Hydrogen in a spherical cavity: hypervirial bounds

In atomic units, H = −½∇² − 1/r acts in the 3D continuum region r < 1.5, with ψ = 0 at r = 1.5. Use moments of the density to locate E, the second level with ℓ = 0, and its force on the wall at r = R = 1.5, meaning −∂E/∂R at fixed potential. Levels are counted within that sector.

Bounds, including intermediate ones, are rounded outwards (lower ones down, upper ones up). Gaps come from the printed numbers.

With r = 1.5x and e = 4.5E, u = r × (radial function) obeys −u″ + Qu = eu, where Q = −3/x. Let ∫u² dx = 1 and w = u′(1)². For g(0) = 0, the commutator with g∂ + ∂g gives ⟨Dg⟩ = g(1)w, where Dg = ½g‴ + 2(e − Q)g′ − Q′g. So
  g = x: w = 2e + 3⟨1/x⟩
  g = x²: w = 4e⟨x⟩ + 9
  g = x³: w = 6e⟨x²⟩ + 3 + 15⟨x⟩
  g = x⁴: w = 8e⟨x³⟩ + 12⟨x⟩ + 21⟨x²⟩
  g = x⁵: w = 10e⟨x⁴⟩ + 30⟨x²⟩ + 27⟨x³⟩
  g = x⁶: w = 12e⟨x⁵⟩ + 60⟨x³⟩ + 33⟨x⁴⟩
  g = x⁷: w = 14e⟨x⁶⟩ + 105⟨x⁴⟩ + 39⟨x⁵⟩
If Dg > 0 inside and g(1) ≤ 0, the two sides have opposite signs, so no level has that e. Dg is linear in e, so checking two energies excludes all between. The windows below are placed knowing the levels, from local-energy bounds.

g = x − 48x² + 239x³ − 430x⁴ + 328x⁵ − 90x⁶ has g(1) = 0 and
  x·Dg = e(2x − 192x² + 1434x³ − 3440x⁴ + 3280x⁵ − 1080x⁶) + 3 + 285x − 1575x² + 810x³ + 3456x⁴ − 2970x⁵.
At e = 9 that is 3 + 303x − 3303x² + 13716x³ − 27504x⁴ + 26550x⁵ − 9720x⁶, which stays above 1.3 on 0 < x < 1, coming closest near x = 0.35.
At e = 15 that is 3 + 315x − 4455x² + 22320x³ − 48144x⁴ + 46230x⁵ − 16200x⁶, which stays above 0.89 on 0 < x < 1, coming closest near x = 0.70.
This excludes 9 ≤ e ≤ 15.

g = 2x − 10x² − 52x³ + 327x⁴ − 591x⁵ + 446x⁶ − 122x⁷ has g(1) = 0 and
  x·Dg = e(4x − 40x² − 312x³ + 2616x⁴ − 5910x⁵ + 5352x⁶ − 1708x⁷) + 6 − 246x + 3144x² − 10863x³ + 10803x⁴ + 1908x⁵ − 4758x⁶.
At e = 17 that is 6 − 178x + 2464x² − 16167x³ + 55275x⁴ − 98562x⁵ + 86226x⁶ − 29036x⁷, which stays above 1.2 on 0 < x < 1, coming closest near x = 0.08.
At e = 19 that is 6 − 170x + 2384x² − 16791x³ + 60507x⁴ − 110382x⁵ + 96930x⁶ − 32452x⁷, which stays above 0.22 on 0 < x < 1, coming closest near x = 0.22.
This excludes 17 ≤ e ≤ 19.

Local-energy bounds show that the second level is the only one between e = 19 and 54, with the next Δ ≈ 48.2 higher. For each degree of g, linear programs extend chains of excluded windows inwards from those two values until the steps become small, each aimed part of the way to the known level and checked exactly. On what is left, any g with g(1) = 1 puts w between the extremes of Dg.
degree | new windows | e ≥ | e ≤ | gap/Δ | w ≥ | w ≤ | seconds
4 | 0 | 19 | 54 | 0.73 | – | – | 0.05
6 | 0 | 19 | 54 | 0.73 | – | – | 0.07
8 | 5 | 26 | 54 | 0.58 | – | – | 0.2
10 | 12 | 28.8 | 38.9 | 0.21 | 67 | 90 | 0.5
12 | 15 | 29.7 | 31.7 | 0.041 | 69.2 | 73.9 | 0.7
14 | 13 | 29.76 | 30.64 | 0.018 | 69.2 | 71.4 | 0.7
16 | 11 | 29.81 | 30.40 | 0.012 | 69.3 | 70.8 | 0.8
The best of these give 6.62 ≤ E ≤ 6.76, and the force w/(2R³) = w/6.75 lies between 10.26 and 10.49.

The eigenfunction has e ≈ 29.90, ⟨1/x⟩ ≈ 3.262, ⟨x⟩ ≈ 0.5066 and ⟨x²⟩ ≈ 0.3288 (uncertified), so the first relation reads w ≈ 59.80 + 9.79 ≈ 69.6.